A two-dimensional donor in a disc with a harmonic potential: hypervirial bounds

In effective atomic units, H = −½∇² − 1/r + 0.005r² acts in the 2D continuum region r < 5, with ψ = 0 at r = 5. States go as e^(imφ). Use moments of the density to locate E, the second level with m = −3, and its force on the wall at r = R = 5, meaning −∂E/∂R at fixed potential. Levels are counted within that sector.

Bounds, including intermediate ones, are rounded outwards (lower ones down, upper ones up). Gaps come from the printed numbers.

With r = 5x and e = 50E, u = √r × (radial function) obeys −u″ + Qu = eu, where Q = (35/4)/x² − 10/x + (25/4)x². Let ∫u² dx = 1 and w = u′(1)². For g(0) = 0, the commutator with g∂ + ∂g gives ⟨Dg⟩ = g(1)w, where Dg = ½g‴ + 2(e − Q)g′ − Q′g. So
  g = x: w = 2e + 10⟨1/x⟩ − 25⟨x²⟩
  g = x²: w = 4e⟨x⟩ − (35/2)⟨1/x⟩ + 30 − (75/2)⟨x³⟩
  g = x³: w = 6e⟨x²⟩ − 32 + 50⟨x⟩ − 50⟨x⁴⟩
  g = x⁴: w = 8e⟨x³⟩ − (81/2)⟨x⟩ + 70⟨x²⟩ − (125/2)⟨x⁵⟩
  g = x⁵: w = 10e⟨x⁴⟩ − 40⟨x²⟩ + 90⟨x³⟩ − 75⟨x⁶⟩
  g = x⁶: w = 12e⟨x⁵⟩ − (55/2)⟨x³⟩ + 110⟨x⁴⟩ − (175/2)⟨x⁷⟩
  g = x⁷: w = 14e⟨x⁶⟩ + 130⟨x⁵⟩ − 100⟨x⁸⟩
  g = x⁸: w = 16e⟨x⁷⟩ + (91/2)⟨x⁵⟩ + 150⟨x⁶⟩ − (225/2)⟨x⁹⟩
If Dg > 0 inside and g(1) ≤ 0, the two sides have opposite signs, so no level has that e. Dg is linear in e, so checking two energies excludes all between. The windows below are placed knowing the levels, from local-energy bounds.

g = 3x − 47x² + 325x³ − 1187x⁴ + 2380x⁵ − 2618x⁶ + 1480x⁷ − 336x⁸ has g(1) = 0 and
  x·Dg = e(6x − 188x² + 1950x³ − 9496x⁴ + 23800x⁵ − 31416x⁶ + 20720x⁷ − 5376x⁸) + 1705/2 − 11810x + (128647/2)x² − 178365x³ + (575915/2)x⁴ − 304230x⁵ + (502599/2)x⁶ − 228900x⁷ + 229075x⁸ − 148000x⁹ + 37800x¹⁰.
At e = 40 that is 1705/2 − 11570x + (113607/2)x² − 100365x³ − (183765/2)x⁴ + 647770x⁵ − (2010681/2)x⁶ + 599900x⁷ + 14035x⁸ − 148000x⁹ + 37800x¹⁰, which stays above 1.2 on 0 < x < 1, coming closest near x = 0.76.
At e = 50 that is 1705/2 − 11510x + (109847/2)x² − 80865x³ − (373685/2)x⁴ + 885770x⁵ − (2639001/2)x⁶ + 807100x⁷ − 39725x⁸ − 148000x⁹ + 37800x¹⁰, which stays above 1.9 on 0 < x < 1, coming closest near x = 0.82.
This excludes 40 ≤ e ≤ 50.

g = 8x − 118x² + 731x³ − 2274x⁴ + 3218x⁵ − 6339x⁷ + 8611x⁸ − 4897x⁹ + 1060x¹⁰ has g(1) = 0 and
  x·Dg = e(16x − 472x² + 4386x³ − 18192x⁴ + 32180x⁵ − 88746x⁷ + 137776x⁸ − 88146x⁹ + 21200x¹⁰) + 2145 − 26932x + 128647x² − 288100x³ + 294045x⁴ − 36550x⁵ − (580289/2)x⁶ + 501836x⁷ − 617840x⁸ + 835300x⁹ − (1937475/2)x¹⁰ + 612125x¹¹ − 145750x¹².
At e = 55 that is 2145 − 26052x + 102687x² − 46870x³ − 706515x⁴ + 1733350x⁵ − (580289/2)x⁶ − 4379194x⁷ + 6959840x⁸ − 4012730x⁹ + (394525/2)x¹⁰ + 612125x¹¹ − 145750x¹², which stays above 1.4 on 0 < x < 1, coming closest near x = 0.49.
At e = 63 that is 2145 − 25924x + 98911x² − 11782x³ − 852051x⁴ + 1990790x⁵ − (580289/2)x⁶ − 5089162x⁷ + 8062048x⁸ − 4717898x⁹ + (733725/2)x¹⁰ + 612125x¹¹ − 145750x¹², which stays above 0.5 on 0 < x < 1, coming closest near x = 0.45.
This excludes 55 ≤ e ≤ 63.

Local-energy bounds show that the second level is the only one between e = 63 and 114, with the next Δ ≈ 71.4 higher. For each degree of g, linear programs extend chains of excluded windows inwards from those two values until the steps become small, each aimed part of the way to the known level and checked exactly. On what is left, any g with g(1) = 1 puts w between the extremes of Dg.
degree | new windows | e ≥ | e ≤ | gap/Δ | w ≥ | w ≤ | seconds
4 | 0 | 63 | 114 | 0.71 | – | – | 0.05
6 | 0 | 63 | 114 | 0.71 | – | – | 0.07
8 | 0 | 63 | 114 | 0.71 | – | – | 0.09
10 | 3 | 69 | 114 | 0.63 | – | – | 0.2
12 | 14 | 76.2 | 83.3 | 0.099 | 162 | 177 | 0.6
14 | 10 | 77.60 | 78.44 | 0.012 | 165.5 | 167.3 | 0.7
16 | 12 | 78.001 | 78.083 | 0.0011 | 166.33 | 166.50 | 0.9
The best of these give 1.5600 ≤ E ≤ 1.5617, and the force w/(2R³) = w/250 lies between 0.66532 and 0.66600.

The eigenfunction has e ≈ 78.0, ⟨1/x⟩ ≈ 1.994, ⟨x⟩ ≈ 0.5823 and ⟨x²⟩ ≈ 0.3845 (uncertified), so the first relation reads w ≈ 156.0 + 19.9 − 9.6 ≈ 166.